Ising network of seven spins with a mode that stretches three bonds

With Pauli matrices X, Y, Z, and no cut-off on the quanta, whose energy is the unit,
H = h + a†a + gV(a + a†), g = 0.4,
h = X₁ + X₂ + X₃ + X₄ + X₅ + X₆ + X₇ − 0.5(Z₁Z₂ + Z₁Z₆ + Z₂Z₃ + Z₂Z₇ + Z₃Z₄ + Z₄Z₅ + Z₅Z₆ + Z₆Z₇),
V = Z₂Z₃ + Z₄Z₅ + Z₆Z₇.
Enclose the lowest energy E.

Bounds are rounded outwards (lower ones down, upper ones up). Gaps come from the printed numbers.

h has the lowest level −7.542. With |A|² = A†A, dropping |a + gV|² leaves h − 0.16V² ≥ −8.192, where
V² = 3 + 2(Z₂Z₃Z₄Z₅ + Z₂Z₃Z₆Z₇ + Z₄Z₅Z₆Z₇).
The bound ignores the commutators
C = [h, V] = −2i(Y₂Z₃ + Z₂Y₃ + Y₄Z₅ + Z₄Y₅ + Y₆Z₇ + Z₆Y₇),
D = [V, C] = −4(X₂ + X₃ + X₄ + X₅ + X₆ + X₇),
C†C = 24 + 8(X₂X₃ + X₄X₅ + X₆X₇) + 8(Y₂Z₃Y₄Z₅ + Y₂Z₃Z₄Y₅ + Z₂Y₃Y₄Z₅ + Z₂Y₃Z₄Y₅ + Y₂Z₃Y₆Z₇ + Y₂Z₃Z₆Y₇ + Z₂Y₃Y₆Z₇ + Z₂Y₃Z₆Y₇ + Y₄Z₅Y₆Z₇ + Y₄Z₅Z₆Y₇ + Z₄Y₅Y₆Z₇ + Z₄Y₅Z₆Y₇).

Eigenstates have ⟨[H, Va]⟩ = ⟨(C − V)a − gV²⟩ = 0. Adding cg times this and its adjoint turns the square into |a + g(1 − c)V − gcC|², and leaves h − g²[(1 + c²)V² − c(1 − c)D + c²C†C]. Its lowest level, a lower bound on E for any c, is at least −8.058 at c = 0.05, −7.975 at 0.1, −7.945 at 0.15, −7.970 at 0.2 and −8.055 at 0.25 (near the best of eleven values tried, 70 ms in all). For c = 0.15 the operator is
h − 0.1636V² + 0.0204D − 0.0036C†C = −0.5772 + X₁ + 0.9184(X₂ + X₃ + X₄ + X₅ + X₆ + X₇) − 0.5(Z₁Z₂ + Z₁Z₆ + Z₂Z₃ + Z₂Z₇ + Z₃Z₄ + Z₄Z₅ + Z₅Z₆ + Z₆Z₇) − 0.0288(X₂X₃ + X₄X₅ + X₆X₇) − 0.0288(Y₂Z₃Y₄Z₅ + Y₂Z₃Z₄Y₅ + Z₂Y₃Y₄Z₅ + Z₂Y₃Z₄Y₅ + Y₂Z₃Y₆Z₇ + Y₂Z₃Z₆Y₇ + Z₂Y₃Y₆Z₇ + Z₂Y₃Z₆Y₇ + Y₄Z₅Y₆Z₇ + Y₄Z₅Z₆Y₇ + Z₄Y₅Y₆Z₇ + Z₄Y₅Z₆Y₇) − 0.3272(Z₂Z₃Z₄Z₅ + Z₂Z₃Z₆Z₇ + Z₄Z₅Z₆Z₇).

The adiabatic bound works with the coordinate q = (a + a†)/2 instead. The zero-point energy of an oscillator of frequency κ gives a†a ≥ (1 − κ²)q² − (1 − κ)/2, and what is left can be minimized at each q. The lowest level of h + 0.8qV is concave in q, so it lies above its chords, and its slope is at most 2.4 in size. At q = −1.4, −1.2, …, 1.4 it is at least −9.367, −9.024, −8.702, −8.406, −8.138, −7.902, −7.703, −7.543, −7.424, −7.348, −7.315, −7.325, −7.376, −7.467, −7.595. With κ = 0.35 the worst piece is −7.222 + 1.48q + 0.8775q² − 0.325, at q ≈ −0.843, so E ≥ −8.172. A finer and wider grid gives −8.169 at κ = 0.35, and a coherent state at q = −0.65 gives E ≤ −7.778.

Ritz gives −7.755 with 1 quantum, −7.830 with 2, −7.8632 with 4 and −7.8653439 with 8. From below, E ≥ x if every 128×128 pivot Fₙ = h + n − x − (n + 1)g²VFₙ₊₁⁻¹V is positive, where a completed square shows Fₙ ≥ n/2 for large n. With that and Ritz at 19 quanta, E is in [−7.8653452, −7.8653451] (0.5 s). Relative to the shift from h's level (≈ 0.323) the gaps are 101% (square), 25% (commutator) and 94% (adiabatic).

uncertified means | h | V² | D | C†C
lowest level at c = 0 | −7.46 | 4.57 | 20.12 | 37.73
at c = 0.15 | −7.41 | 4.79 | 19.19 | 38.77
Ritz state, with ⟨a†a⟩ ≈ 0.40 | −7.33 | 4.78 | 18.77 | 42.36

As g varies, with the lower bounds on the left:
g | square | commutator (c) | adiabatic (κ) | E | coherent state
0.1 | −7.579 | −7.562 (0.15) | −7.641 (0.9) | [−7.557, −7.556] | −7.550
0.2 | −7.691 | −7.624 (0.15) | −7.766 (0.75) | [−7.603, −7.602] | −7.577
0.3 | −7.889 | −7.741 (0.15) | −7.932 (0.6) | [−7.694, −7.693] | −7.638
0.4 | −8.192 | −7.945 (0.15) | −8.169 (0.35) | [−7.866, −7.865] | −7.778
0.6 | −9.252 | −8.913 (0.1) | −9.220 (0.1) | [−8.804, −8.803] | −8.744
0.8 | −11.184 | −10.946 (0.1) | −11.334 (0.05) | [−10.868, −10.867] | −10.844